Building the Kantorovich potential of three electrons on 12 sites of a simple cubic lattice

A finite lattice model has three electrons, at most one per site. The sites are A (0,1,0), B (1,1,0), C (2,1,0), D (0,2,0), E (1,2,0), F (1,0,1), G (0,1,1), H (1,1,1), J (2,1,1), K (0,2,1), L (1,2,1), M (2,2,1). The Coulomb pair energy 36/r is rounded to w = 36, 25, 21, 18, 16, 15 at squared distances r² = 1, 2, 3, 4, 5, 6. The mean occupations are ρ = A 0.2, B 0.65, C 0.2, D 0.15, E 0.2, F 0.2, G 0.2, H 0.5, J 0.2, K 0.15, L 0.2, M 0.15. A plan is a mixture of configurations (lists of occupied sites) with these means, and V is the least mean repulsion of any plan. No quantum state with these occupations has less.

The pair energies are
   B  C  D  E  F  G  H  J  K  L  M
A 36 18 36 25 21 36 25 16 25 21 15
B    36 25 36 25 25 36 25 21 25 21
C       16 25 21 16 25 36 15 21 25
D          36 15 25 21 15 36 25 16
E             16 21 25 21 25 36 25
F                25 36 25 16 18 16
G                   36 18 36 25 16
H                      36 25 36 25
J                         16 25 36
K                            36 18
L                               36

Given any potential u on the sites, call a configuration's repulsion minus its sum of u its net energy. If c is the lowest of the 220 net energies, averaging gives V ≥ c + Σ u_i ρ_i. Start from u = 0. The lowest configuration is DFM, so V ≥ c = 15 + 16 + 16 = 47.

If every lowest configuration has at most k electrons in a set S, but ρ(S) > k, raising u on S by δ gains δ(ρ(S) − k), until a fuller configuration ties. Each step scans many sets for an S with a large gain. It lists the configurations that are lowest, then one that ties with them soonest and its present net energy.
1. S = BEHL has ρ = 1.55 but gets none from DFM. EFK has 1 there, at 57, so δ = 10. Now u = (0, 10, 0, 0, 10, 0, 0, 10, 0, 0, 10, 0), c = 47, V ≥ 62.5.
2. S = ABDGH has ρ = 1.7 but gets at most 1 from DFM, EFK, EFM. BDM has 2 there, at 62 − 10 = 52, so δ = 5. Now u = (5, 15, 0, 5, 10, 0, 5, 15, 0, 0, 10, 0), c = 42, V ≥ 66.
3. S = ABHJ has ρ = 1.55 but gets at most 1 from BDM, BGM, CDH, DFM, DHM. AEH has 2 there, at 75 − 5 − 10 − 15 = 45, so δ = 3. Now u = (8, 18, 0, 5, 10, 0, 5, 18, 3, 0, 10, 0), c = 39, V ≥ 67.65.
4. S = BHK has ρ = 1.3 but gets 1 from AEH, AHM, BDJ, BDM, BGM, CDH, DHM. BDH has 2 there, at 82 − 18 − 5 − 18 = 41, so δ = 2. Now u = (8, 20, 0, 5, 10, 0, 5, 20, 3, 2, 10, 0), c = 37, V ≥ 68.25.
5. S = BCEFHJM has ρ = 2.1 but gets 2 from AEH, AHM, BDH, BDJ, BDM, BGM, BJK, CDH, DHM. BFM has 3 there, at 62 − 20 = 42, so δ = 5. Now u = (8, 25, 5, 5, 15, 5, 5, 25, 8, 2, 10, 5), c = 27, V ≥ 68.75.
6. S = ABCFGHJ has ρ = 2.15 but gets at most 2 from AEH, AHM, BDH, BDJ, BDM, BFM, BGM, BHM, BJK, CDH, DHM. ACH has 3 there, at 68 − 8 − 5 − 25 = 30, so δ = 3. Now u = (11, 28, 8, 5, 15, 8, 8, 28, 11, 2, 10, 5), c = 21, V ≥ 69.2.
7. S = BCEFGHK has ρ = 2.1 but gets at most 2 from ACH, AEH, AHM, BDH, BDJ, BFM, BGJ, BGM, BHM, BJK, CDH. BFK has 3 there, at 62 − 28 − 8 − 2 = 24, so δ = 3. Now u = (11, 31, 11, 5, 18, 11, 11, 31, 11, 5, 10, 5), c = 15, V ≥ 69.5.
8. S = L has ρ = 0.2 but gets none from ACH, AEH, BDH, BFK, BFM, BGJ, BGM, BHK, BHM, BJK, CDH, CEH. BFL has 1 there, at 68 − 31 − 11 − 10 = 16, so δ = 1. Now u = (11, 31, 11, 5, 18, 11, 11, 31, 11, 5, 11, 5), c = 15, V ≥ 69.7.

The lowest configurations can now be mixed into ρ, and such a plan attains the bound:
probability | configuration | repulsion | sum of u
0.2 | BFL | 25 + 25 + 18 = 68 | 53
0.15 | AEH | 25 + 25 + 25 = 75 | 60
0.1 | BGJ | 25 + 25 + 18 = 68 | 53
0.1 | BGM | 25 + 21 + 16 = 62 | 47
0.1 | BJK | 25 + 21 + 16 = 62 | 47
0.1 | CDH | 16 + 25 + 21 = 62 | 47
0.05 | ACH | 18 + 25 + 25 = 68 | 53
0.05 | BDH | 25 + 36 + 21 = 82 | 67
0.05 | BHK | 36 + 21 + 25 = 82 | 67
0.05 | BHM | 36 + 21 + 25 = 82 | 67
0.05 | CEH | 25 + 25 + 25 = 75 | 60
Hence V = 0.2·68 + 0.15·75 + 0.1·68 + 0.1·62 + 0.1·62 + 0.1·62 + 0.05·68 + 0.05·82 + 0.05·82 + 0.05·82 + 0.05·75 = 69.7, which is 38.99 below the mean field, Σ_{i<j} w_ij ρ_i ρ_j ≈ 108.69. Relative to that 38.99, the gap was 58% initially, 9.5% after step 2, 3.7% after step 4, 1.3% after step 6 and 0.51% after step 7.

Since c doesn't depend on ρ, the same u is a tangent bound for every other density:
charge moved | tangent bound | exact | an optimal plan
0.05 from D to G | 69.7 + 0.05·6 = 70 | 70 | 0.2 BFL + 0.15 AEH + 0.15 BGJ + 0.1 BGM + 0.1 BHK + 0.1 CDH + 0.05 ACH + 0.05 BHM + 0.05 BJK + 0.05 CEH
0.1 from E to C | 69.7 − 0.1·7 = 69 | 69 | 0.2 BFL + 0.15 ACH + 0.1 BGJ + 0.1 BGM + 0.1 BJK + 0.1 CDH + 0.05 AEH + 0.05 BDH + 0.05 BHK + 0.05 BHM + 0.05 CEH
0.2 from L to B | 69.7 + 0.2·20 = 73.7 | 75 | 0.15 ACH + 0.15 BDH + 0.15 BEF + 0.1 BGJ + 0.1 BGM + 0.1 BJK + 0.05 ABH + 0.05 BCH + 0.05 BEH + 0.05 BFM + 0.05 BHK
0.4 from H to A | 69.7 − 0.4·20 = 61.7 | 68.35 | 0.2 ABL + 0.15 BGM + 0.1 ACK + 0.1 AEF + 0.1 BDF + 0.05 ABJ + 0.05 ACE + 0.05 ACH + 0.05 AEH + 0.05 BDJ + 0.05 BGJ + 0.05 BJK